The saturation field of the spin-1 Heisenberg J₁–J₂ chain

Each site n ∈ ℤ has a spin Sₙ of length 1 (ħ = 1), and

H = H₀ − h Sᶻ_total, with H₀ = Σₙ [Sₙ·Sₙ₊₁ + 2 Sₙ·Sₙ₊₂].

Bracket h_sat, the least h at which the polarized state is a ground state.

Upper bounds are rounded up, after adding a tiny safety margin.

The polarized state has ⟨H₀⟩ = 1 + 2 × 1 = 3 per site. A magnon (one spin lowered by a step) of momentum k costs h + T(k), with T(k) = −6 + 2 cos k + 4 cos 2k.

With u = cos k, h + T = h + 8u² + 2u − 10. This is h at k = 0 and h − 4 at k = π. Over all k, the largest root in h occurs at cos k = −1/8. Below it a magnon lowers the energy, so h_sat ≥ h₁ = 10.125, where h + T = 8(u + 0.125)².

For each spin let ν = s − Sᶻ and β = S⁺/√(2s). Then, summing the quadratic form over sites, H = const + β†(h + T)β + V, with

V = Σₙ [νₙνₙ₊₁ + 2 νₙνₙ₊₂ + (h − 6) νₙ(νₙ − 1)/2].

At h = 10.125, with |A|² = A†A, β†(h + T)β = Σₙ [(1/16) |4S⁺ₙ + S⁺ₙ₊₁ + 4S⁺ₙ₊₂|²]. Every part is nonnegative at h₁, so h_sat = h₁ exactly.

For comparison, H is the sum of the translates of

K = (1/2) (S₁·S₂ + S₂·S₃) + 2 S₁·S₃ − h[(1/3) (Sᶻ₁ + Sᶻ₂ + Sᶻ₃)],

whose polarized state lies below all its states with 1, 2, 3 and 4 magnons beyond h ≈ 13.50000, 10.500, 7.000 and 5.250 respectively (no larger number needs more than the highest of these), so h_sat ≤ 13.50001. Adding to K the best terms that cancel between translates gives 10.12501.

With coupling g on Sₙ·Sₙ₊₂, the cluster S₁…S₅ confirms each h₁ as h_sat to 0.00001:

g | h₁ | reached at
−2 | 4 | k = π
0.5 | 4.5 | cos k = −1/2
1 | 6.25 | cos k = −1/4
3 | 169/12 | cos k = −1/12
4 | 18.0625 | cos k = −1/16
6 | 625/24 ≈ 26.0417 | cos k = −1/24